Is there a gap in a qutrit chain with the moves 02 ↔ 20 and 12 ↔ 21?

Each site of an infinite chain has the states |0⟩, |1⟩, |2⟩, and H = Σhᵢ, where hᵢ acts on 2 consecutive sites as P₁ + P₂ + (1/2)P₃, with orthogonal projectors on
P₁: 2|02⟩ − 3|20⟩
P₂: |12⟩ − 3|21⟩
P₃: the span of |10⟩, |22⟩
Bound Δ, the infimum of the positive spectrum over all finite defects and domain walls between zero-energy states.

All bounds are rounded outwards (lower ones down, upper ones up). The percentage width comes from the printed bounds, as does the percentage after “at least”, which is rounded down.

The moves conserve the counts N(1) and N(2). Up to period 3, the repeating patterns on which no term acts are 0 and 1.

Upper bounds. H maps a finite defect in such patterns only to other shapes and positions of it, and any positive level among these is at least Δ (z is the Bloch phase per step, tried at ±1). A search of hundreds of defects for low levels gave these examples:
- …111 000… cannot move. On it H = 1/2.
- …111 2 111… only hops, in steps of 1. On it 10H = 10 − 3z − 3z⁻¹. At z = 1 this is 2/5.
- …000 2 000… only hops, in steps of 1. On it 13H = 13 − 6z − 6z⁻¹. At z = 1 this is 1/13.

On 3 sites, h₁+h₂ splits the strings on which it acts into connected classes:
002 020 200: [[4,−6,0], [−6,13,−6], [0,−6,9]]/13, eigenvalues 0, 7/13, 19/13
010 (and 3 more with this spectrum): 1/2
012 021 201: [[13,−39,0], [−39,157,−60], [0,−60,90]]/130, characteristic polynomial x(65x² − 130x + 47), eigenvalues 0, (65 − 3√130)/65, (65 + 3√130)/65
022 202 220: [[21,−12,0], [−12,26,−12], [0,−12,31]]/26, characteristic polynomial (x − 1)(676x² − 1352x + 363), eigenvalues (26 − √313)/26, 1, (26 + √313)/26
102 120 210: [[105,−60,0], [−60,103,−39], [0,−39,182]]/130, characteristic polynomial 520x³ − 1560x² + 1340x − 273, eigenvalues 0.295, 1.13, 1.58
112 121 211: [[1,−3,0], [−3,10,−3], [0,−3,9]]/10, eigenvalues 0, 7/10, 13/10
122 212 221: [[6,−3,0], [−3,10,−3], [0,−3,14]]/10, characteristic polynomial (x − 1)(50x² − 100x + 33), eigenvalues (10 − √34)/10, 1, (10 + √34)/10
222: 1

A short certificate, checked exactly, is M = 0.6{h₁,h₂} + 0.4{h₂,h₃} + {h₁,h₃} + ΣᵢΣ_P aᵢ(P) g(P) Pᵢ ≥ 0, where h = Σg(P) P:
projector | g | a₁, a₂, a₃ | g − Σa
P₁ | 1 | 0.3, 0.45, 0.18 | 0.07
P₂ | 1 | 0.2, 0.5, 0.23 | 0.07
P₃ | 1/2 | 0.1, 0.2, 0.13 | 0.07
The anticommutators have total weight 1 at each distance up to 2, as in H², and farther terms commute and have products ≥ 0. So the translates of M add up to at most H² − 0.07H, and Δ ≥ 0.07.

Lower bounds. Let εₘ be the least nonzero level of m consecutive terms with open ends. Terms more than 1 apart commute, so their products are ≥ 0, and ‖h‖ ≤ 1. Squaring the block and adding its translates, as Knabe did, then gives Δ ≥ (mεₘ − 1)/(m − 1), which no length below makes positive. Gosset and Mozgunov's weights j(m + 1 − j) on the terms give (ε₇ − 1/12) at m = 7. More flexibly, a semidefinite program makes Σᵢⱼhᵢhⱼ/(m − |i − j|) − γΣhᵢ/m + Y⊗1 − 1⊗Y ≥ 0 on the block, where Y acts on the excited states of m − 1 terms, within each class of strings that they connect. Over all translates Y cancels and only distant products are missing, so H² ≥ γH and Δ ≥ γ.
m | largest matrix | εₘ ≥ | in the class of | Gosset–Mozgunov | unknowns in Y | γ | seconds
2 | 3 | 0.2951 | 102 | none | 4 | 0.0769230 | 0.03
3 | 6 | 0.2351 | 0022 | none | – | not run | 0.01
4 | 10 | 0.1886 | 00022 | none | – | not run | 0.03
5 | 20 | 0.1601 | 000022 | 0.0188 | – | not run | 0.06
6 | 35 | 0.1413 | 0000022 | 0.0354 | – | not run | 0.1
7 | 70 | 0.1283 | 00000022 | 0.0449 | – | not run | 0.4

What mattered at m = 2. Each version of that inequality is limited by a worst block state (uncertified), whose products at distance 0, 1, … add up to about the best γ, in units of its energy.
version | % of its energy in the leading parts of h | products by distance | γ
Y = 0 | P₁: 50, P₂: 50 | 1.000, −1.053 | none
full | P₁: 100 | 1.0000, −0.9231 | 0.0769230

So 0.0769230 ≤ Δ ≤ 1/13, a width of under 0.001% of the upper bound. The level ε₇ exceeds Δ by at least 66%.